The mixture A₂B₂C in a two-dimensional trap, with Gaussian forces

Two bosons A of mass 2, two bosons B of mass 1 and one particle C of mass 6 move in ℝ², each with p²/2m + ½mx² (ħ = ω = 1). A pair at distance r has V = exp(−r²) for AA, V = 2 exp(−r²) for AB, V = −exp(−r²) for AC, V = 2 exp(−r²) for BB and V = −3 exp(−r²) for BC. E is the ground-state energy.

Bounds, including those on the pairs' levels, are rounded outwards (lower ones down, upper ones up). The gap and percentages come from the printed numbers.

The total mass is 4 + 2 + 6 = 12. Post's identity makes H − 1 a sum of pair terms ½wp² + ½kr² + V, with k = mm′/12 and w = (m + m′)²/(12mm′). Bazley's projection certifies their levels.
pair | number | k | w | √(wk) | first order | level ≥
AA | 1 | 1/3 | 1/3 | 0.3333 | 0.3333 + 0.5000 | 0.7151
AB | 4 | 1/6 | 3/8 | 0.2500 | 0.2500 + 0.8000 | 0.6225
AC | 2 | 1 | 4/9 | 0.6667 | 0.6667 − 0.6000 | 0.0256
BB | 1 | 1/12 | 1/3 | 0.1667 | 0.1667 + 0.6667 | 0.4051
BC | 2 | 1/2 | 49/72 | 0.5833 | 0.5833 − 1.3846 | −1.2093
So E ≥ 1 + 0.7151 + 4 × 0.6225 + 2 × 0.0256 + 0.4051 − 2 × 1.2093 = 2.2428.

The internal kinetic energy of A₂ and B₂ can be reshared, since any normalized mix of pᵢ − P/N, pⱼ − P′/N′ and two species' relative momentum is conjugate to r, with P and P′ their total momenta. A share s from N bosons of total mass M gives like pairs w = 4s/M, and n unlike pairs √w = Σ√(s(N − 1)²/Mn) + √((M + M′)²/12MM′n). A gives 0.122 (was 1/3) to AA, 0.133 (was 1/6) to AB and 0.745 (was 1/2) to AC; B gives 0.094 (was 1/3) to AB, 0.065 (was 1/6) to BB and 0.841 (was 1/2) to BC (0.58 s to optimize).
pair | w, rounded down | √(wk) | first order | level ≥
AA | 0.122 × 1 ≥ 0.12200 | 0.2017 | 0.2017 + 0.6231 | 0.6298
AB | [√(0.133 × 1/16) + √(0.094 × 1/8) + √(3/32)]² ≥ 0.25578 | 0.2065 | 0.2065 + 0.8933 | 0.5806
AC | [√(0.745 × 1/8) + √(25/144)]² ≥ 0.52103 | 0.7218 | 0.7218 − 0.5808 | 0.1010
BB | 0.065 × 2 ≥ 0.13000 | 0.1041 | 0.1041 + 0.8893 | 0.3353
BC | [√(0.841 × 1/4) + √(2/9)]² ≥ 0.86477 | 0.6576 | 0.6576 − 1.2958 | −1.0244
Now E ≥ 1 + 0.6298 + 4 × 0.5806 + 2 × 0.1010 + 0.3353 − 2 × 1.0244 = 2.4407.

From above take exp(−½Σar²), with a = 0.175 for AA, −0.046 for AB, 1.18 for AC, −0.0505 for BB and 1.06 for BC. A pair has ⟨r²⟩ = R and ⟨exp(−r²)⟩ = (1 + R)^(−1), where R is its resistance in a network of conductances a. Modes within A have stiffness 2 × 0.175 − 2 × 0.046 + 1 × 1.18 = 1.438 and within B have stiffness −2 × 0.046 − 2 × 0.0505 + 1 × 1.06 = 0.867. Energies are rounded up.
pair | R | (1/2)a(1/m + 1/m′) | (1/2)kR | ⟨V⟩ | all such pairs
AA | 2/1.438 ≈ 1.391 | 0.0875 | 0.2319 | 0.4183 | 0.7377
AB | (1/2)/1.438 + (1/2)/0.867 + 1/0.93279 ≈ 1.9965 | −0.0345 | 0.1664 | 0.6675 | 3.1976
AC | (1/2)/1.438 + 1/2.1585 ≈ 0.8110 | 0.3934 | 0.4055 | −0.5521 | 0.4936
BB | 2/0.867 ≈ 2.3068 | −0.0505 | 0.0962 | 0.6049 | 0.6506
BC | (1/2)/0.867 + 1/1.9204 ≈ 1.0974 | 0.6184 | 0.2744 | −1.4303 | −1.0750
With the centre of mass, E ≤ 5.0045.

So 2.4407 ≤ E ≤ 5.0045. The gap 2.5638 is 33% of the trial state's Σ|⟨V⟩| = 7.66, and resharing closed 7% of Post's. Gaussians of the unrounded widths overshoot the reshared levels by totals of 0.0642 for AA, 1.2694 for AB, 0.1473 for AC, 0.3940 for BB and 0.5250 for BC, leaving 0.1639 for the trial state's extra kinetic energy and rounding. Whether E is above the free 5 stays open.

Changing only AB gives:
V for AB | A's share to AB | Post | reshared | upper
−2 exp(−r²) | 0.6 | −3.979 | −3.618 | −2.415
exp(−r²) | 0.087 | 1.816 | 2.059 | 3.551
4 exp(−r²) | 0.173 | 2.628 | 2.797 | 7.280